Ground-state bootstrap of a Fermi–Pasta–Ulam–Tsingou chain with fixed ends

On the whole of ℝ², with ħ = 1, H = ½(p_x² + p_y²) + V and
  V = −0.5[x² + (y − x)² + y²] + 0.1[x⁴ + (y − x)⁴ + y⁴] + x².
Bound the ground energy E₀ on both sides.

Bounds, including derived ones, are rounded outwards (lower ones down, upper ones up). Widths and growth factors come from the printed numbers, and keep two significant digits.

Expanded, V = 0.2x⁴ − 0.4x³y + 0.6x²y² − 0.4xy³ + 0.2y⁴ + xy − y². The ground state is invariant under (x, y) → (−x, −y). The partial derivatives of V are
  V_x = 0.8x³ − 1.2x²y + 1.2xy² − 0.4y³ + y
  V_y = −0.4x³ + 1.2x²y − 1.2xy² + 0.8y³ + x − 2y
Stationarity, ⟨[H, O]⟩ = 0, gives
  O = xp_x: ⟨p_x²⟩ = 0.8⟨x⁴⟩ − 1.2⟨x³y⟩ + 1.2⟨x²y²⟩ − 0.4⟨xy³⟩ + ⟨xy⟩
  O = yp_y: ⟨p_y²⟩ = −0.4⟨x³y⟩ + 1.2⟨x²y²⟩ − 1.2⟨xy³⟩ + 0.8⟨y⁴⟩ + ⟨xy⟩ − 2⟨y²⟩
  O = xp_y − yp_x: −0.4⟨x⁴⟩ + 0.4⟨x³y⟩ − 0.4⟨xy³⟩ + 0.4⟨y⁴⟩ + ⟨x²⟩ − 2⟨xy⟩ − ⟨y²⟩ = 0
So E₀ = ⟨ε⟩, with ε = 0.6x⁴ − 1.2x³y + 1.8x²y² − 1.2xy³ + 0.6y⁴ + 2xy − 2y².

Every state has ⟨O†O⟩ ≥ 0, and the ground state also has ⟨O†[H, O]⟩ ≥ 0, as O cannot lower its energy. For O = ∂_x + W, with a polynomial W, these are ⟨P⟩ ≥ 0 and ⟨N⟩ ≥ 0, where
  P = xV_x + W² − W_x, N = ½V_xx − 2WV_x + 0.5|∇W|², and likewise in the other variables.

From below:
  O = ∂_x + 1.4x: P₁ = 0.8x⁴ − 1.2x³y + 1.2x²y² − 0.4xy³ + 1.96x² + xy − 1.4
  O = ∂_y + 0.2y: P₂ = −0.4x³y + 1.2x²y² − 1.2xy³ + 0.8y⁴ + xy − 1.96y² − 0.2
  ε − 0.5P₁ − 0.5P₂ = 0.2x⁴ − 0.4x³y + 0.6x²y² − 0.4xy³ + 0.2y⁴ − 0.98x² + xy − 1.02y² + 0.8
This equals −0.54 + vᵀGv, where the positive pivots of G's Gaussian elimination show that it is a sum of squares:
  v = (y², xy, x², 1), G = [0.2, −0.2, 0.19, −0.51; −0.2, 0.22, −0.2, 0.5; 0.19, −0.2, 0.2, −0.49; −0.51, 0.5, −0.49, 1.34], pivots ≈ 0.20, 0.020, 0.015, 0.027
Hence E₀ ≥ −0.54.

From above:
  O = ∂_x + 1.63x + 0.097y: N₃ = −2.608x⁴ + 3.7568x³y − 3.6792x²y² + 1.0712xy³ + 0.0776y⁴ + 1.2x² − 4.46xy + 0.406y² + 1.3331545
  O = ∂_y + 0.097x + 1.15y: N₄ = 0.0776x⁴ + 0.6872x³y − 2.5272x²y² + 2.6048xy³ − 1.84y⁴ + 0.406x² − 3.112xy + 5.8y² − 0.3340455
  −ε − 0.31N₃ − 0.35N₄ = 0.18132x⁴ − 0.205128x³y + 0.225072x²y² − 0.043752xy³ + 0.019944y⁴ − 0.5141x² + 0.4718xy − 0.15586y² − 0.29636197
This equals −0.81 + vᵀGv:
  v = (y², xy, x², 1), G = [0.019944, −0.021876, 0.04, −0.07793; −0.021876, 0.145072, −0.102564, 0.2359; 0.04, −0.102564, 0.18132, −0.25705; −0.07793, 0.2359, −0.25705, 0.51363803], pivots ≈ 0.020, 0.12, 0.073, 0.012
Hence E₀ ≤ 0.81.

Give weight 1 to x and y and weight 2 to each momentum. Both conditions, for all O up to a total weight, and stationarity, for products of two such O, form a semidefinite program in the moments. Its least and greatest ⟨H⟩ bound E₀, and its duals are checked exactly. The width between the bounds is relative to the zero-point energy, E₀ − min V ≈ 1.43.

constraints | free moments | lower | upper | width | seconds
⟨V⟩ with position moments only | 8 | −1.2501 | none | — | 0.02
weight 2, without ⟨O†[H, O]⟩ ≥ 0 | 7 | −0.49 | none | — | 0.02
weight 2 (8 operators) | 7 | −0.49 | 0.50 | 0.69 | 0.04
weight 3 (16 operators) | 15 | 0.138 | 0.37 | 0.16 | 0.07
weight 4 (30 operators) | 24 | 0.18087 | 0.206 | 0.018 | 0.2
weight 5 (50 operators) | 39 | 0.1812233 | 0.181293 | 4.9×10⁻⁵ | 0.9
weight 6 (80 operators) | 55 | 0.18123294 | 0.18123301 | 4.9×10⁻⁸ | 3

Trial states give E₀ ≤ 0.239 (Hartree product) and E₀ ≤ 0.18123298 (44 oscillator states a variable). The bootstrap's upper bound passes the first at weight 4.

With constraints left out at weight 5, each bound's distance from the opposite end of the best interval, [0.18123294, 0.18123298], grows by the factor in brackets:

restriction | lower | upper
momenta appear in no product | 0.121 (×6200) | 0.39 (×3500)
no product of two momenta | 0.18109 (×15) | 0.244 (×1000)
no O above weight 2 mixes variables | 0.159 (×2300) | 0.29 (×1800)
⟨O†O⟩ only without momenta | 0.18112 (×12) | 0.1892 (×130)
no O of weight 5 acts on x | 0.18096 (×28) | 0.198 (×280)

The same constraints bound other means. The further columns are uncertified.

mean of | certified at weight 5 | a loose optimum at weight 2, without ⟨O†[H, O]⟩ ≥ 0 | Hartree product state
x² | [0.37794, 0.37797] | 0.3495 | 0.34
y² | [1.34168, 1.34191] | 2.24 | 1.17
xy | [0.10251, 0.10256] | 0.024 | 0 within 10⁻⁴
x⁴ | [0.41714, 0.41718] | 0.5558 | 0.33
p_x² | [0.70679, 0.70683] | 0.72 | 0.74

The loose optimum has ⟨x⁴⟩/⟨x²⟩² = 4.55, while the true ratio is in [2.919, 2.921]. The variance of x is at least 0.377, so the dipole sum rule makes its polarizability at least 4 × 0.377² ≥ 0.568. The harmonic approximation min V + ½Σω, with min V ≈ −1.25 and ω ≈ 1.20, 2.36, gives 0.53, which is provably too high.